Frustrating spins 1 on a 7-site fragment of the triangular lattice

All 7 sites have spin s = 1. H = Σ J Sᵢ·Sⱼ over 10 bonds:
J = 3 on 1–3, 2–3, 4–5, 5–7
J = 2 on 3–5, 5–6
J = x on 1–2, 3–4, 4–6, 6–7
As x rises from 0, bound the first point x* at which the ground state's total spin changes.

Bounds are rounded outwards (lower ones down, upper ones up), and the intercepts and slopes of the states' lines are rounded up. Percentages come from the printed bounds.

Write H = A + xB. For x ≤ 0, Lieb–Mattis applies to the sublattices {1,2,5} and {3,4,6,7}, of spins 3×1 = 3 and 4×1 = 4, so S = 1. Let E be the lowest energy with S = 1, and F that of the other 7 sectors. Certified diagonalization (<0.1 s) gives, at x = 0:
S | multiplets | energy ≥ | slope ⟨B⟩ ≤
0 | 36 | −19.036 | 0.730
1 | 91 | −21.138 | 3.819
2 | 105 | −20.638 | 3.563
3 | 84 | −19.739 | 3.087
4 | 49 | −15.423 | 3.453
The 3 sectors left out have energy ≥ −7.870.

Split B into solvable pieces, with S(…) summing spins:
  S₆·S(4,7) ≥ −1×(2 + 1) = −3
  S₁·S₂ ≥ −1×(1 + 1) = −2
  S₃·S₄ ≥ −1×(1 + 1) = −2
So B ≥ −3 − 2 − 2 = −7. By Weyl, F ≥ −20.638 − 7x while E's state at x = 0 gives E ≤ −21.137 + 3.819x, so x* ≥ 0.499/10.819 ≥ 0.0461.

E and F are concave, so they lie above their chords and below their states' lines ⟨A⟩ + x⟨B⟩. The spin holds while one of E's lines is under F's chords, and has changed once one of F's lines is under E's chords. A coarse scan first finds the spin changed at x = 2, so start there.
x = 2: E ≥ −20.393 with line −16.176 − 2.107x, and F ≥ −21.416 (S = 0) with line −13.153 − 4.13x.
  −21.137 + 3.819x minus F's chord is −0.499 at 0 and 7.917 at 2, so x* ≥ 2×0.499/8.416 ≥ 0.11.
  −13.153 − 4.13x minus E's chord is 7.985 at 0 and −1.02 at 2, so x* ≤ 2×7.985/9.005 ≤ 1.78.
x = 1: E ≥ −18.451 with line −16.822 − 1.627x, and F ≥ −18.427 (S = 0) with line −18.917 + 0.491x.
  −21.137 + 3.819x minus F's chord is −0.499 at 0 and 1.109 at 1, so x* ≥ 1×0.499/1.608 ≥ 0.31.
  −13.153 − 4.13x minus E's chord is 1.168 at 1 and −1.02 at 2, so x* ≤ 1 + 1×1.168/2.188 ≤ 1.54.
x = 0.5: E ≥ −19.245 with line −21.116 + 3.745x, and F ≥ −18.891 (S = 2) with line −20.594 + 3.41x.
  [0, 0.5] is safe: at worst, at 0.5, −19.243 < −18.891.
  −21.116 + 3.745x minus F's chord is −0.3525 at 0.5 and 1.056 at 1, so x* ≥ 0.5 + 0.5×0.3525/1.4085 ≥ 0.62.
x = 0.8: E ≥ −18.35 with line −18.648 + 0.374x, and F ≥ −18.531 (S = 0) with line −18.961 + 0.54x.
  −21.116 + 3.745x minus F's chord is −0.3525 at 0.5 and 0.411 at 0.8, so x* ≥ 0.5 + 0.3×0.3525/0.7635 ≥ 0.638.
  −18.961 + 0.54x minus E's chord is 0.554 at 0.5 and −0.179 at 0.8, so x* ≤ 0.5 + 0.3×0.554/0.733 ≤ 0.727.
x = 0.7: E ≥ −18.5077 with line −20.9128 + 3.4361x, and F ≥ −18.5852 (S = 0) with line −18.979 + 0.5627x.
  −20.9128 + 3.4361x minus F's chord is −0.30375 at 0.5 and 0.07767 at 0.7, so x* ≥ 0.5 + 0.2×0.30375/0.38142 ≥ 0.659.
  −18.979 + 0.5627x minus E's chord is 0.54735 at 0.5 and −0.07741 at 0.7, so x* ≤ 0.5 + 0.2×0.54735/0.62476 ≤ 0.676.
x = 0.67: E ≥ −18.6141 with line −21.0386 + 3.6188x, and F ≥ −18.6022 (S = 0) with line −18.9836 + 0.5695x.
  [0.5, 0.67] is safe: at worst, at 0.67, −18.614 < −18.603.
  −21.0386 + 3.6188x minus F's chord is −0.011804 at 0.67 and 0.07976 at 0.7, so x* ≥ 0.67 + 0.03×0.011804/0.091564 ≥ 0.6738.
  −18.9836 + 0.5695x minus E's chord is 0.012065 at 0.67 and −0.07725 at 0.7, so x* ≤ 0.67 + 0.03×0.012065/0.089315 ≤ 0.6741.

So 0.6738 ≤ x* ≤ 0.6741. The width is 0.045% of the lower end, and Weyl's bound reached 6.8% of that end. To first order in x, S = 0 would cross at (−19.036 + 21.138)/(3.819 − 0.73) ≈ 0.680. Classical spins start to cant near 0.697. Further diagonalization finds a ground state with S = 0 at x = 0.676; S = 1 at x = 1; S = 0 at x = 2, 3, 4 and 6; S = 1 at x = 10 and 20.